The 4dσ level of CaH²⁰⁺ at R = 0.3 bohr

An electron in ℝ³ has H = −½Δ − 20/r_A − 1/r_B in atomic units, with A and B fixed 0.3 apart. In ξ = (r_A+r_B)/0.3 and η = (r_B−r_A)/0.3, 4dσ has axial angular momentum m = 0, one node in ξ and 2 nodes in η. We enclose the 4dσ eigenvalue E.

Bounds are rounded outwards (lower ones down, upper ones up). Gaps and percentages come from the printed numbers, unless stated otherwise.

At R = 0 the level is the 4d state of charge 21, at −441/32. 2sσ, 3pσ and 4dσ never cross, so at large R they end at −50 (n = 2 on A), −200/9 (n = 3 on A) and −25/2 (n = 4 on A), 4dσ with parabolic numbers n₁ = 1, n₂ = 2. The united-atom series −441/32 − (21/8)R² estimates −14.018, without proof.

With E = −(200/9)p², 2r_Ar_B(H−E) splits into
X = −∂(ξ²−1)∂ + p²(ξ²−1) − 6.3ξ on ξ > 1 and Y = −∂(1−η²)∂ + p²(1−η²) − 5.7η on |η| < 1.
Let α be X's second eigenvalue, and β Y's third. Both grow with p, and they cancel at the p of 4dσ. So any p and λ with α ≥ λ ≥ −β prove E ≥ −(200/9)p², and the reverse inequalities prove the reverse.

For a lower bound take p = 0.798 and λ = −7.1, and put ν = 6.3/2p = 75/19 and x = 1.596(ξ−1). Expand in Laguerre functions, f = e^(−x/2) Σ cₖLₖ(x). X is the diagonal 3.192(k+1/2) − ν(ν−1) − 6.3, plus D†D with D = x d/dx + x/2 − 56/19. D†D is a sum of squares that link neighbouring k. Dropping the squares that reach k ≥ 4 can only lower X + 7.1. It leaves a diagonal tail ≥ 3.52 and this form, exact in the proof and rounded here:
−9.238c₀² − 6.046c₁² − 2.854c₂² + 0.3377c₃² + (2.947c₀ + c₁)² + (1.947c₁ + 2c₂)² + (0.9474c₂ + 3c₃)².
Gaussian elimination, here and below on the exact form, gives the pivots −0.551 (c₀), 14.5 (c₁), 0.997 (c₂), 1.24 (c₃). Each negative one counts an eigenvalue under λ, and with one negative pivot, α ≥ −7.1.

On series Σ (2l+1)uₗPₗ(η) of Legendre polynomials, Y − 7.1 has the form Σ [(2l+1)(l²+l−12.8)uₗ² + 5.7(l+1)(uₗ−uₗ₊₁)² + 0.636804(l+1)(l+2)(uₗ−uₗ₊₂)²/(2l+3)]. Dropping the squares that reach l ≥ 6 leaves a tail ≥ 29.2 and this symmetric 6×6 band matrix:
l | diagonal | to l+1 | to l+2 | pivot
0 | −6.675 | −5.7 | −0.4245 | −6.68
1 | −14.54 | −11.4 | −0.7642 | −9.67
2 | −3.984 | −17.1 | −1.092 | 8.64
3 | 36.48 | −22.8 | −1.415 | 6.07
4 | 117.2 | −28.5 | – | 15.4
5 | 219.1 | – | – | 142
With 2 negative pivots, β ≥ 7.1 and E ≥ −(200/9)(0.798)² ≥ −14.16.

For an upper bound keep every square, but set the coefficients with k ≥ 4 or l ≥ 6 to zero, which can only raise α and β. At p = 0.793, λ = −7.15 and ν = 3150/793, X + 7.15 gives
−9.371c₀² − 6.199c₁² − 3.027c₂² + 0.1454c₃² + (2.972c₀ + c₁)² + (1.972c₁ + 2c₂)² + (0.9723c₂ + 3c₃)² + (−0.02774c₃)²,
with pivots −0.536 (c₀), 15.2 (c₁), 0.893 (c₂), −0.384 (c₃), so α < −7.15. Y − 7.15 gives Σ [(2l+1)(l²+l−12.85)uₗ² + 5.7(l+1)(uₗ−uₗ₊₁)² + 0.628849(l+1)(l+2)(uₗ−uₗ₊₂)²/(2l+3)]:
l | diagonal | to l+1 | to l+2 | pivot
0 | −6.731 | −5.7 | −0.4192 | −6.73
1 | −14.70 | −11.4 | −0.7546 | −9.87
2 | −4.253 | −17.1 | −1.078 | 8.14
3 | 36.10 | −22.8 | −1.397 | 3.68
4 | 118.4 | −28.5 | – | −50.9
5 | 254.8 | – | – | 283
With 3 negative pivots, β < 7.15 and E < −13.97.

Keeping N Laguerre and L Legendre terms, and tuning p, gives these bounds on E. The spreads are the distances between the two bounds on α, and on β, at the true p.
N | L | α spread | β spread | lower | upper | gap/(−E) | time
0 | 0 | – | – | −45.9 | none | – | 5 ms
3 | 4 | 0.3 | 0.8 | −15.4 | −13.2 | 16% | 7 ms
4 | 6 | 5×10⁻⁵ | 0.003 | −14.0627 | −14.0580 | 0.033% | 7 ms
4 | 8 | 5×10⁻⁵ | 6×10⁻⁷ | −14.058288 | −14.058208 | 0.00057% | 8 ms
5 | 8 | 2×10⁻⁶ | 6×10⁻⁷ | −14.0582738 | −14.0582694 | 3.1×10⁻⁵% | 7 ms
6 | 10 | 2×10⁻⁷ | 2×10⁻¹¹ | −14.05827211 | −14.05827177 | 2.4×10⁻⁶% | 8 ms
The first row, with no squares, solves 6p + 3.15/p − 9.9225/p² = 6. With long cuts but one whole group of squares omitted, the bound is −34.3 without 5.7(1−η) (144% too low), −21.9 without D†D (56% too low) and −14.58 without p²(1−η²) (3.7% too low). The estimate −14.018 was 0.29% too high.

Uncertified, the eigenfunctions of X and Y for 4dσ have ⟨ξ⟩ = 2.962, ⟨ξ²⟩ = 13.86, ⟨η⟩ = −0.277 and ⟨η²⟩ = 0.552. So ⟨1/r_A⟩ = (20/3)(2.962 − 0.277)/(13.86 − 0.552) = 1.35, ⟨1/r_B⟩ = (20/3)(2.962 + 0.277)/(13.86 − 0.552) = 1.62. Their unrounded values give ⟨−½Δ⟩ = 14.5 and, by the virial theorem, dE/dR = −1.4.

Stretching CaH²⁰⁺ in 4dσ, cuts that reach a gap of 0.01% before rounding give:
R | p | N | L | E
0.15 | 0.39 | 6 | 6 | [−13.850, −13.849]
0.3 | 0.80 | 4 | 7 | [−14.059, −14.058]
0.5 | 1.3 | 4 | 8 | [−14.110, −14.109]
0.8 | 2.1 | 4 | 9 | [−13.741, −13.740]
1.2 | 3.1 | 4 | 10 | [−13.385, −13.383]
2.5 | 6.4 | 4 | 14 | [−12.933, −12.931]
At R = 0.5 the level is below both its limits, so neither −441/32 nor −25/2 bounds it from below.